Randomly cut springs in a harmonic edge-centred diamond lattice: the zero-point energy

Atoms of mass 1 on the infinite edge-centred diamond lattice (a B site divides each bond of a diamond lattice of A sites) have one displacement x each. An A site (1/3 of all) has 4 neighbours, and a B site has 2 neighbours. A bond costs ½K(x_i − x_j)², with K = 1, and each site has a tether ½x². Independently, with probability 1/2, each bond is removed.
Bound the quantum ground-state energy per atom, e, with ħ = 1.

Bounds and ranges, including those in percent, are rounded outwards (lower ends down, upper ends up). Gaps and other percentages come from the printed bounds.

Let ξ = 1 or 0 be the factor on a bond's stiffness, so that ξ_k = ⟨ξᵏ⟩ = 1/2 for every k ≥ 1. With D the force-constant matrix in mass-weighted coordinates, e = ½ tr √D per atom. This is 0.925485 to 0.925486 if every ξ = 1, and 0.499999 to 0.500001 if every ξ = 0. It is jointly concave in the ξ's and, as a trace norm, jointly convex in their square roots. By Jensen's inequality, the uniform crystal with ξ = 1/2 gives e ≤ 0.749, and that with ξ = 1/4 = ⟨√ξ⟩² gives e ≥ 0.639. Raising one ξ lowers D^(−1/2), and with it the slope of e in any other, so e is also concave in the probability. Two pure domains thus give e ≥ 1/2 × 0.925485 + 1/2 × 0.499999 ≥ 0.712.

At most μ₀ = 1 mode per atom can have ω > 0. The moments μ_k = tr Dᵏ per atom are sums over closed walks on the springs. Staying on one has the weight K(1/m_i + 1/m_j), and stepping to another at the same atom ±K/m (a tether is a spring with one end fixed). Using one bond j times brings a factor ξ_j:
μ₁ = 1 + (8/3)ξ₁ = 7/3
μ₂ = 1 + (16/3)ξ₁ + (16/3)ξ₂ + (16/3)ξ₁² = 23/3
μ₃ = 1 + 8ξ₁ + 16ξ₂ + 16ξ₁² + (32/3)ξ₃ + 32ξ₁ξ₂ + 8ξ₁³ = 94/3
μ₄ = 1 + (32/3)ξ₁ + 32ξ₂ + 32ξ₁² + (128/3)ξ₃ + 128ξ₁ξ₂ + 32ξ₁³ + (64/3)ξ₄ + (256/3)ξ₁ξ₃ + 48ξ₂² + 96ξ₁²ξ₂ + 8ξ₁⁴ = 865/6

Now 2e sums ω over the modes, and μ_k sums ω²ᵏ. By Hölder's inequality, e ≤ ½√(μ₀μ₁) ≤ 0.7638 and e ≥ ½√(μ₁³/μ₂) ≥ 0.6436. Polynomials that are nonnegative for ω ≥ 0 and have no odd power beyond ω, summed over the modes, do better:
(ω − 1)²(ω − 2)²(ω² + 6ω + 11) = ω⁶ − 12ω⁴ + 75ω² − 108ω + 44 ≥ 0, so 216e ≤ 44μ₀ + 75μ₁ − 12μ₂ + μ₃, or e ≤ 0.7331.
ω(ω − 1.5)²(ω − 2)²(244ω³ + 1708ω² + 4309ω + 4116) = 244ω⁸ − 3194ω⁶ + 16155.25ω⁴ − 47655ω² + 37044ω ≥ 0, so 74088e ≥ 47655μ₁ − 16155.25μ₂ + 3194μ₃ − 244μ₄, or e ≥ 0.7051.

Such polynomials with n double roots need the moments up to μ_2n, and the best roots are Gauss nodes. The moments are exact, from an expansion in the fluctuations of ξ with the listed number of terms.
n | μ_2n/μ_(2n−1) | terms | e ≥ | e ≤ | gap/upper bound | seconds from n − 1 to n
2 | 4.60 | 115 | 0.7125 | 0.7304 | 2.5% | 0.002
3 | 5.14 | 547 | 0.7250 | 0.7282 | 0.44% | 0.004
4 | 5.44 | 2516 | 0.72745 | 0.72790 | 0.062% | 0.008
5 | 5.64 | 11288 | 0.727814 | 0.727875 | 0.0084% | 0.03
6 | 5.79 | 49982 | 0.727862 | 0.727872 | 0.0014% | 0.2
In all, 0.727862 ≤ e ≤ 0.727872.

The random mixture lies 2.121% to 2.123% above two pure domains. At other probabilities, with n = 7:
probability | μ₁ | μ₂ | e ≥ | e ≤ | excess over domains
0.1 | 3.4 | 14.92 | 0.888223 | 0.888226 | 0.598% to 0.600%
0.25 | 3 | 12 | 0.830255 | 0.830259 | 1.360% to 1.361%
0.75 | 5/3 | 4 | 0.617911 | 0.617912 | 1.902% to 1.904%
0.9 | 19/15 | 2.12 | 0.548142 | 0.548143 | 1.030% to 1.032%